Magnetization steps of spins 5/2 on an octahedron

All 6 sites have spin s = 5/2. H = Σ J Sᵢ·Sⱼ over 12 bonds:
J = 1 on 1–2, 1–3, 1–4, 1–5, 2–3, 2–5, 2–6, 3–4, 3–6, 4–5, 4–6, 5–6
Bound the lowest energy E(S) of each total spin. With M the total Sᶻ, which M are provably the ground state's in H − hM?

Bounds on E(S) are rounded outwards (lower ones down, upper ones up). Gaps, steps and percentages come from the printed numbers.

The polarized state has E(15) = 12×6.25 = 75. A magnon Σ uᵢS⁻ᵢ lowers this by ε if εuᵢ = Σⱼ J sⱼ(uᵢ − uⱼ). Here Σⱼ J sⱼ is 10 on every site, which leads to ε(ε − 10)³(ε − 15)² = 0. The largest ε is 15 (2-fold). With each spin split into 2s spins 1/2, magnons are bosons whose hard cores and SᶻSᶻ repulsion (J > 0) only raise the energy, so E(15 − k) ≥ 75 − 15k, and ε is the saturation field. A mode with this ε has u = 1 on {1,6} and −1 on {2,4}, and 0 elsewhere.

For S = 3, split H − 3M into solvable pieces and their symmetry images, whose minima add up to a lower bound. S(A) sums the spins on the sites A. M′ is a piece's own M:
  0.25 S(1,2,3)² − 0.75M′ is least at spin 1/2: 0.25×0.75 − 0.75×(1/2) = −0.1875 [8 images]
Bonds in several pieces get their full J: 2×0.5 = 1 on 1–2 (and bonds equivalent by symmetry). The pieces' fields total 4×0.75 = 3 on every site. Subtract the squares' s(s+1) terms, 52.5. The sum is −8×0.1875 − 52.5 = −54, so at M = S, E(S) ≥ −54 + 3S.

A moment bound minimizes ⟨H⟩ requiring only ⟨O†O⟩ ≥ 0 for spin polynomials O of a given degree (at degree 3, scalars and vectors on connected sites), and that S² acts as S(S+1) in the moments used. From degree 2 it also uses two facts about a sector's lowest state: ⟨[H, Sᵢ·Sⱼ×Sₖ]⟩ = 0, and ⟨[O, [H, O]]⟩ ≥ 0 for O = Σ c Sᵢ·Sⱼ. At S = 3 the sizes are 2 (<0.1 s), 11 (<0.1 s) and 41 (0.1 s) moments. Certified bounds on E(S), with the pieces retuned for each S:
S | multiplets | magnons ≥ | pieces ≥ | degree 1 ≥ | degree 2 ≥ | degree 3 ≥ | trial ≤
14 | 5 | 60.00 | 60.00 | 52.49 | 59.99 | 59.99 | 60.00
13 | 15 | 45.00 | 45.00 | 38.49 | 45.99 | 45.99 | 46.01
12 | 35 | 30.00 | 32.00 | 25.49 | 32.99 | 32.99 | 33.01
11 | 70 | 15.00 | 19.00 | 13.49 | 20.99 | 20.99 | 21.01
10 | 126 | 0.00 | 8.00 | 2.49 | 9.99 | 9.99 | 10.01
9 | 204 | −15.00 | −3.00 | −7.51 | −0.01 | −0.01 | 0.01
8 | 300 | −30.00 | −12.00 | −16.51 | −9.01 | −9.01 | −8.99
7 | 405 | −45.00 | −21.00 | −24.51 | −17.01 | −17.01 | −16.99
6 | 505 | −60.00 | −28.00 | −31.51 | −24.01 | −24.01 | −23.99
5 | 581 | −75.00 | −35.00 | −37.51 | −30.01 | −30.01 | −29.99
4 | 609 | −90.00 | −40.00 | −42.51 | −35.01 | −35.01 | −34.99
3 | 575 | −105.00 | −45.00 | −46.51 | −39.01 | −39.01 | −38.99
2 | 475 | −120.00 | −48.00 | −49.51 | −42.01 | −42.01 | −41.99
1 | 315 | −135.00 | −51.00 | −51.51 | −44.01 | −44.01 | −43.99
0 | 111 | −150.00 | −51.00 | −52.51 | −45.01 | −45.01 | −44.99

Relative to the spectrum's width, about 75 + 44.99 = 119.99, the worst gaps to the trial energies are 88% for magnons (at S = 0), 5.8% for pieces (at S = 1), 6.3% for degree 1 (at S = 0), mere rounding for degree 2 and mere rounding for degree 3.

M = S is lowest wherever its trial energy − hS is below the lower bound − hS′ of every other spin S′. That proves these steps below saturation:
  M = 0 between h = 0 and −44.01 + 44.99 = 0.98
  M = 1 between h = −43.99 + 45.01 = 1.02 and −42.01 + 43.99 = 1.98
  M = 2 between h = −41.99 + 44.01 = 2.02 and −39.01 + 41.99 = 2.98
  M = 3 between h = −38.99 + 42.01 = 3.02 and −35.01 + 38.99 = 3.98
  M = 4 between h = −34.99 + 39.01 = 4.02 and −30.01 + 34.99 = 4.98
  M = 5 between h = −29.99 + 35.01 = 5.02 and −24.01 + 29.99 = 5.98
  M = 6 between h = −23.99 + 30.01 = 6.02 and −17.01 + 23.99 = 6.98
  M = 7 between h = −16.99 + 24.01 = 7.02 and −9.01 + 16.99 = 7.98
  M = 8 between h = −8.99 + 17.01 = 8.02 and −0.01 + 8.99 = 8.98
  M = 9 between h = 0.01 + 9.01 = 9.02 and 9.99 − 0.01 = 9.98
  M = 10 between h = 10.01 + 0.01 = 10.02 and 20.99 − 10.01 = 10.98
  M = 11 between h = 21.01 − 9.99 = 11.02 and 32.99 − 21.01 = 11.98
  M = 12 between h = 33.01 − 20.99 = 12.02 and 45.99 − 33.01 = 12.98
  M = 13 between h = 46.01 − 32.99 = 13.02 and 60 − 46.01 = 13.99
  M = 14 between h = 60 − 45.99 = 14.01 and 75 − 60 = 15
The widest of these, at 14/15 of the full M, spans 6.6% of the saturation field.